Which solvable potential comes closest to a Coulomb, logarithmic and linear potential for strangeonium?

In the continuum in three dimensions, H = −2∇² + V(r), in GeV and GeV⁻¹, for two quarks of mass 0.5, with V(r) = −0.25/r + 0.4 ln r + 0.1r. With n radial nodes, bound the levels (n = 0, ℓ = 0), (n = 0, ℓ = 1), (n = 0, ℓ = 2) and (n = 2, ℓ = 0) by pointwise comparison with solvable potentials. Errors, in brackets, are relative to the kinetic energy.

Bounds are rounded outwards (lower ones down, upper ones up). Errors and the gap come from the printed numbers.

Let U be V plus the centrifugal term. If U − W ≥ c everywhere, min–max puts each level above c plus W's level, and U − W ≤ c puts it below. Each c is proved in interval arithmetic, for rounded parameters. Only some of the forms tried are listed. On each side the last is the best, leaving aside any that barely improves on a simpler one. Errors are measured from the middle of the node count's interval.

For n = 0, ℓ = 0, U = −0.25/r + 0.4 ln r + 0.1r, and a validated node count gives 1.0021 < E < 1.0022, with a kinetic energy near 0.408.
- The Coulomb form, W = 2[s(s − 1)/r² − b/r], has the level 2[−b²/(2n + 2s)²]. With s = 1 and b = 0.855: W = −1.71/r and U − W ≥ 1.1979, tightest at r ≈ 2.3. Adding 2[−(0.855/2)²] ≈ −0.3655 gives E ≥ 0.832 (42%).
- The Pöschl–Teller form, W = 2[α²s(s − 1)/sinh²(αr) − α²b(b + 1) sech²(αr)], has the level 2[−α²(b − s − 2n)²] if b > s + 2n. With α = 0.3, s = 0.84 and b = 2.23: W = −0.024192/sinh²(0.3r) − 1.296522 sech²(0.3r) and U − W ≥ 1.297, tightest at r ≈ 0.99 and 3.8. Adding 2[−(0.3·1.39)²] ≈ −0.3478 gives E ≥ 0.949 (13%).
- From below, the search found no gain from moving s away from 1 in the Coulomb form.
- The oscillator form, W = 2[s(s − 1)/r² + b²r²], has the level 2[b(4n + 2s + 1)]. With s = 1 and b = 0.135: W = 0.03645r² and U − W ≤ 0.335, tightest at r ≈ 3.3. Adding 2[0.135·3] ≈ 0.8100 gives E ≤ 1.145 (35%).
- The trigonometric Rosen–Morse form, W = 2[s(s − 1)α²/sin²(αr) − bα cot(αr)], has the level 2[−b²/(2n + 2s)² + α²(n + s)²] inside a wall at π/α. With α = 0.34, s = 1.25 and b = 0.905: W = 0.07225/sin²(0.34r) − 0.6154 cot(0.34r) and U − W ≤ 0.9495, tightest at r ≈ 1.2 and 4.3. Adding 2[0.425² − (0.905/2.5)²] ≈ 0.0992 gives E ≤ 1.049 (11%).
- From above, the search found no gain from moving s away from 1 in the oscillator form.
The gap is 25%. This is how far the two best curves lie from U:
r | 0.73 | 1.6 | 2.9 | 4.6 | 6.6
probability inside r | 2% | 15% | 51% | 85% | 98%
Pöschl–Teller, below | 0.040 | 0.030 | 0.016 | 0.016 | 0.177
trigonometric Rosen–Morse, above | 0.114 | 0.010 | 0.016 | 0.001 | 0.182

For n = 0, ℓ = 1, U = −0.25/r + 0.4 ln r + 0.1r + 4/r², and a validated node count gives 1.5088 < E < 1.5089, with a kinetic energy near 0.474.
- Coulomb, with s = 2 and b = 1.87: W = 4/r² − 3.74/r and U − W ≥ 1.8249, tightest at r ≈ 4.2. Adding 2[−(1.87/4)²] ≈ −0.4371 gives E ≥ 1.387 (26%).
- Pöschl–Teller, with α = 0.14, s = 1.74 and b = 5.9: W = 0.05047392/sinh²(0.14r) − 1.595832 sech²(0.14r) and U − W ≥ 2.1741, tightest at r ≈ 2.8 and 6.3. Adding 2[−(0.14·4.16)²] ≈ −0.6784 gives E ≥ 1.495 (2.9%).
- Oscillator, with s = 2 and b = 0.0952: W = 4/r² + 0.01812608r² and U − W ≤ 0.6414, tightest at r ≈ 5.2. Adding 2[0.0952·5] ≈ 0.9520 gives E ≤ 1.594 (18%).
- Trigonometric Rosen–Morse, with α = 0.2, s = 2.47 and b = 2.01: W = 0.290472/sin²(0.2r) − 0.804 cot(0.2r) and U − W ≤ 1.3659, tightest at r ≈ 2.7 and 6.5. Adding 2[0.494² − (2.01/4.94)²] ≈ 0.1570 gives E ≤ 1.523 (3.0%).

For n = 0, ℓ = 2, U = −0.25/r + 0.4 ln r + 0.1r + 12/r², and a validated node count gives 1.87561 < E < 1.87562, with a kinetic energy near 0.545.
- Coulomb, with s = 3 and b = 3.07: W = 12/r² − 6.14/r and U − W ≥ 2.2982, tightest at r ≈ 5.9. Adding 2[−(3.07/6)²] ≈ −0.5236 gives E ≥ 1.774 (19%).
- Pöschl–Teller, with α = 0.1, s = 2.68 and b = 9.28: W = 0.090048/sinh²(0.1r) − 1.907968 sech²(0.1r) and U − W ≥ 2.74051, tightest at r ≈ 4.2 and 8.1. Adding 2[−(0.1·6.6)²] ≈ −0.87120 gives E ≥ 1.8693 (1.2%).
- Oscillator, with s = 3 and b = 0.079: W = 12/r² + 0.012482r² and U − W ≤ 0.8333, tightest at r ≈ 6.7. Adding 2[0.079·7] ≈ 1.1060 gives E ≤ 1.940 (12%).
- Trigonometric Rosen–Morse, with α = 0.15, s = 3.69 and b = 3.21: W = 0.4466745/sin²(0.15r) − 0.963 cot(0.15r) and U − W ≤ 1.64872, tightest at r ≈ 4.1 and 8.2. Adding 2[0.5535² − (3.21/7.38)²] ≈ 0.23435 gives E ≤ 1.8831 (1.4%).

For n = 2, ℓ = 0, U = −0.25/r + 0.4 ln r + 0.1r, and a validated node count gives 2.2740 < E < 2.2741, with a kinetic energy near 0.659.
- Pöschl–Teller, with α = 0.12, s = 0.77 and b = 8.81: W = −0.00510048/sinh²(0.12r) − 2.48907168 sech²(0.12r) and U − W ≥ 2.6548, tightest at r ≈ 1.0 and 11. Adding 2[−(0.12·4.04)²] ≈ −0.4701 gives E ≥ 2.184 (14%).
- Oscillator, with s = 1 and b = 0.062: W = 0.007688r² and U − W ≤ 1.1304, tightest at r ≈ 9.4. Adding 2[0.062·11] ≈ 1.3640 gives E ≤ 2.495 (34%).
- Trigonometric Rosen–Morse, with α = 0.17, s = 1.71 and b = 2.07: W = 0.07017498/sin²(0.17r) − 0.7038 cot(0.17r) and U − W ≤ 1.7435, tightest at r ≈ 1.6 and 11. Adding 2[0.6307² − (2.07/7.42)²] ≈ 0.6399 gives E ≤ 2.384 (17%).

By these comparisons, the step from (n = 0, ℓ = 2) up to (n = 2, ℓ = 0) is between 0.30 and 0.52, which proves their order.